The monomer–dimer gas on a two-dimensional net with coordination 3, 4 and 6

The infinite net has sites A to E in each cell (r₁,r₂). The bonds are A–B, A–C, A–D(−1,0), B–D, B–D(−1,0), C–D, C–E, C–E(0,−1), D–E, D–E(0,−1) and their translates, where a bare letter means cell 0. Dimers cover bonds, no two sharing a site, with activity z = 1. Bound the pressure p = lim (ln Z)/N per site.

Bounds are rounded outwards (lower ones down, upper ones up). Gaps and percentages come from the printed numbers.

By Heilmann–Lieb the matching polynomial's roots are real, with squares x ≤ 4(6 − 1) = 20. So p is the mean of g(x) = ½ ln(1 + x), whose derivatives alternate in sign. By Godsil, ⟨xᵏ⟩ counts closed walks of length 2k on the tree of self-avoiding paths.

From A, the paths of 1, 2, … steps number 3, 10, 32, 94, 249, and the closed walks of 2, 4, … steps 3, 3² + 2 + 3 + 5 = 19, 3³ + 2×3×10 + 2² + 3² + 5² + 32 = 157, then 1463 and 14513.
From B, the paths of 1, 2, … steps number 3, 12, 32, 92, 259, and the closed walks of 2, 4, … steps 3, 3² + 2 + 2×5 = 21, 3³ + 2×3×12 + 2² + 2×5² + 32 = 185, then 1785 and 18069.
From C, the paths of 1, 2, … steps number 4, 13, 41, 108, 303, and the closed walks of 2, 4, … steps 4, 4² + 2 + 5 + 2×3 = 29, 4³ + 2×4×13 + 2² + 5² + 2×3² + 41 = 256, then 2469 and 24972.
From D, the paths of 1, 2, … steps number 6, 15, 43, 120, 333, and the closed walks of 2, 4, … steps 6, 6² + 3×2 + 3×3 = 51, 6³ + 2×6×15 + 3×2² + 3×3² + 43 = 478, then 4727 and 48418.
From E, the paths of 1, 2, … steps number 4, 16, 40, 112, 308, and the closed walks of 2, 4, … steps 4, 4² + 2×3 + 2×5 = 32, 4³ + 2×4×16 + 2×3² + 2×5² + 40 = 300, then 2996 and 30968.
With three rings of 3 bonds per cell, the mean first departs from that on the tree of all non-reversing paths at k = 3: 1394/5 − 6×3/5 = 1376/5.

For k = 0, 1, …, the moments mₖ = ⟨xᵏ⟩ begin 1, 4, 152/5, 1376/5, 2688, 27388, 1433984/5, 15310868/5. The means of (20 − x)xᵏ begin 16, 248/5, 1664/5, 2816, 26372, 1304816/5.

A Gauss, Radau or Lobatto rule replaces the spectrum by a few weighted nodes with the same moments up to order K, fixing none, one or both ends of x's range as nodes. The others are the roots of a polynomial that is orthogonal under the weight which vanishes at those ends. The rule integrates a Hermite interpolant of g, whose remainder has one sign, so rules with a node at 0 give lower bounds and the others upper bounds.
K = 1: Lobatto gives (4/5) g(0) + (1/5) g(20), so p ≥ 0.304.
   Gauss gives g(4), so p ≤ 0.805.
K = 2: Radau gives (9/19) g(0) + (10/19) g(38/5), so p ≥ 0.566.
   Radau gives (160/169) g(31/10) + (9/169) g(20) ≈ 0.668 + 0.081, so p ≤ 0.749.
K = 3: Lobatto gives 0.4304 g(0) + 0.5562 g(208/31) + (69/5150) g(20) ≈ 0 + 0.568 + 0.020, so p ≥ 0.588.
   Gauss, from the roots of 15x² − 160x + 184, gives 0.6657 g((80 − 2√910)/15) + 0.3343 g((80 + 2√910)/15) ≈ 0.279 + 0.391, so p ≤ 0.670.
K = 4: Radau, from the roots of 69x² − 932x + 2336, gives (441/1460) g(0) + 0.4530 g(3.325) + 0.2449 g(10.18) ≈ 0 + 0.3317 + 0.2956, so p ≥ 0.627.
   Radau, from the roots of 1119x² − 11152x + 11296, gives 0.6324 g(1.144) + 0.3646 g(8.822) + 0.002992 g(20) ≈ 0.2412 + 0.4165 + 0.0046, so p ≤ 0.663.
K = 5: Lobatto, from the roots of 22592x² − 289755x + 661520, gives 0.2820 g(0) + 0.4478 g(2.971) + 0.2695 g(9.854) + 0.0007026 g(20) ≈ 0 + 0.309 + 0.321 + 0.001, so p ≥ 0.631.
   Gauss, from the roots of 1008x³ − 16809x² + 68192x − 39176, gives 0.5007 g(0.6856) + 0.3120 g(5.306) + 0.1873 g(10.68) ≈ 0.1307 + 0.2873 + 0.2302, so p ≤ 0.649.
K = 6: Radau, from the roots of 137116x³ − 2712656x² + 15032323x − 19756874, gives 0.2206 g(0) + 0.39420 g(1.9077) + 0.23933 g(6.8506) + 0.145883 g(11.0254) ≈ 0 + 0.21038 + 0.24658 + 0.18141, so p ≥ 0.6383.
   Radau, from the roots of 4663862x³ − 74317032x² + 281074886x − 146377593, gives 0.47725 g(0.6178) + 0.3149 g(4.857) + 0.20769 g(10.46) + 0.00016686 g(20) ≈ 0.1148 + 0.2783 + 0.2533 + 0.0003, so p ≤ 0.6467.

Gaps are relative to the last row's midpoint, p ≈ 0.642, and some odd K are skipped.
K | p ≥ | p ≤ | gap/p
6 | 0.6383 | 0.6467 | 1.3%
7 | 0.6391 | 0.6432 | 0.64%
8 | 0.6407 | 0.6428 | 0.33%
10 | 0.64135 | 0.64190 | 0.086%
12 | 0.64151 | 0.64167 | 0.025%
14 | 0.641554 | 0.641596 | 0.0065%
These rules and 14 exact moments took 1 s. The Mayer series begins 2 − 38/5 + 688/15 − 336 ≈ −295.7, with growing terms. Over a range of z, K = 8 gives:
z | p ≥ | p ≤
1/4 | 0.292874 | 0.292894
1/2 | 0.44718 | 0.44746
1 | 0.6407 | 0.6428
2 | 0.8673 | 0.8764
4 | 1.118 | 1.145
10 | 1.472 | 1.542

The covered share of the sites is ρ = ⟨zx/(1 + zx)⟩. Its derivatives in x alternate too, and the rules without the top node are Padé approximants. These are the first few.
ρ ≤ 4z/(1 + 4z) = 0.8000
ρ ≥ 20z/(5 + 38z) ≥ 0.4651
ρ ≤ (60z + 184z²)/(15 + 160z + 184z²) ≤ 0.6797
ρ ≥ (1380z + 8152z²)/(345 + 4660z + 11680z²) ≥ 0.5712
ρ ≤ (20160z + 182964z² + 195880z³)/(5040 + 84045z + 340960z² + 195880z³) ≤ 0.6375
K = 14 gives 0.61426 ≤ ρ ≤ 0.61461. The Bethe approximation, which ignores rings, gives p ≈ 0.6443, and that lies 0.42% of p above the upper bound.